Diffusion coefficient of a lattice gas whose particles have two internal states

Each site of an infinite chain is empty (0) or holds one particle, in state X or Y. Strings of adjacent sites change at these rates, which add where two rules make the same change:
X0 ⇌ 0X: 4 both ways
XY ⇌ YX: 1 both ways
X ⇌ Y: 1/4 both ways
XY ⇌ YY: 1 both ways
YX ⇌ YY: 1 both ways
In equilibrium the sites are independent, and 0, X, Y have probabilities 1/5, 2/5, 2/5. Particles are conserved, so there is no gap: if nothing else is conserved, hydrodynamics predicts that a wave of small wave number k relaxes at the rate Dk². Bound the Green–Kubo coefficient D.

Bounds are rounded outwards (lower ones down, upper ones up). Percentages come from the printed bounds, and the one after “at least” is rounded down.

The density is 4/5, and the particle number's variance per site is χ = 4/25. By the Varadhan–Spohn formula, Dχ is the infimum of ΣPc(d + δG)². The sum is over the forward moves, of probability P, rate c and particle displacement d, and δG is the change in any weighted count G of local patterns. G = 0 gives Dχ ≤ (2/25)(4) = 8/25, so D ≤ 2.

Upper bounds. Let N count a pattern, with * for any site. Scaling one count optimally removes b²/A, where b = ΣPc·d·δG and A = ΣPc·δG². For G = N(XY) − N(YX), the flux Pc splits by (d, δG), apart from (0, 0), as (0, −2): 4/625, (0, −1): 62/625, (0, 1): 6/125, (1, 0): 72/625, (1, 1): 96/625, (1, 2): 32/625. The distinct gains from a pattern of up to 3 sites that contains no 0, alone or less its mirror image:
G | b | A | D ≤
N(XY) | 16/125 | 262/625 | 1.756
N(XXY) | 32/625 | 0.1970 | 1.917
N(XYY) | 32/625 | 0.2840 | 1.943
N(XY) − N(YX) | 32/125 | 332/625 | 1.229
N(XXY) − N(YXX) | 64/625 | 0.1964 | 1.667
N(XYY) − N(YYX) | 64/625 | 0.2885 | 1.773
Together, N(XY) − N(YX) and N(XXY) − N(YXX) have A = [[8300,920], [920,3068]]/15625 and b = (32/125, 64/625). The weights −A⁻¹b = (−0.439, −0.390) remove b·A⁻¹b, and give D ≤ 1.049.

Lower bounds. Take other reversible rates a, of either sign, on the same moves, such that forward minus backward rates in a window equal h(window less its last site) − h(window less its first). Then ΣPa·δG = 0 for every G, and Cauchy–Schwarz gives Dχ ≥ (ΣPad)²/Σ(Pa²/c).
With each rule padded to 2 sites (an odd extra site goes on the right), take a = 3 for X0→0X (c = 4), 2 for XY→YX (c = 1), 1 for XY→YY (c = 5/4), −1 for YX→YY (c = 1), and otherwise 0. Here c counts only the rules as padded. Then h = 3[X], where brackets test a pattern. So Dχ ≥ (6/25)²/(277/250), and D ≥ 90/277.
With each rule padded to 3 sites (an odd extra site goes on the right), take a = 16 for X00→0X0 (c = 4), 16 for X0X→0XX (c = 4), 16 for X0Y→0XY (c = 4), 6 for XY0→YX0 (c = 1), 5 for XYX→YXX (c = 1), 5 for XYY→YXY (c = 1), 4 for 0XX→0YX (c = 1/4), 4 for 0XY→0YY (c = 1/4), −4 for XX0→XY0 (c = 1/4), −6 for YX0→YY0 (c = 5/4), −3 for YXX→YYX (c = 5/4), −3 for YXY→YYY (c = 5/4), 2 for XY0→YY0 (c = 1), 3 for XYX→YYX (c = 1), 3 for XYY→YYY (c = 1), and otherwise 0. Here c counts only the rules as padded. Then h = 16[X*] − 4[XX] − 4[XY] + 4[YX] + 4[YY]. So Dχ ≥ (32/25)²/(11712/625), and D ≥ 100/183.

Optimizing over all patterns, or all such rates, within a window:
sites | independent choices of a | D ≥ | D ≤ | seconds
2 | 2 | 0.3255 | 1.229 | <0.01
3 | 6 | 0.5470 | 1.011 | 0.01
4 | 19 | 0.7004 | 0.9371 | 0.09
5 | 55 | 0.7833 | 0.9133 | 0.8
6 | 168 | 0.8296 | – | 1

So 0.8296 ≤ D ≤ 0.9133, a width of 9.2% of the upper bound. The uncorrelated estimate G = 0 is too high by at least 118%. With the same rates at other densities (a on 5 sites, G on 4):
density | bound from G = 0 | D ≥ | D ≤
4/13 | 2.000 | 1.452 | 1.550
4/7 | 2.000 | 1.071 | 1.208
12/13 | 2.000 | 0.6386 | 0.7984
36/37 | 2.000 | 0.5815 | 0.7434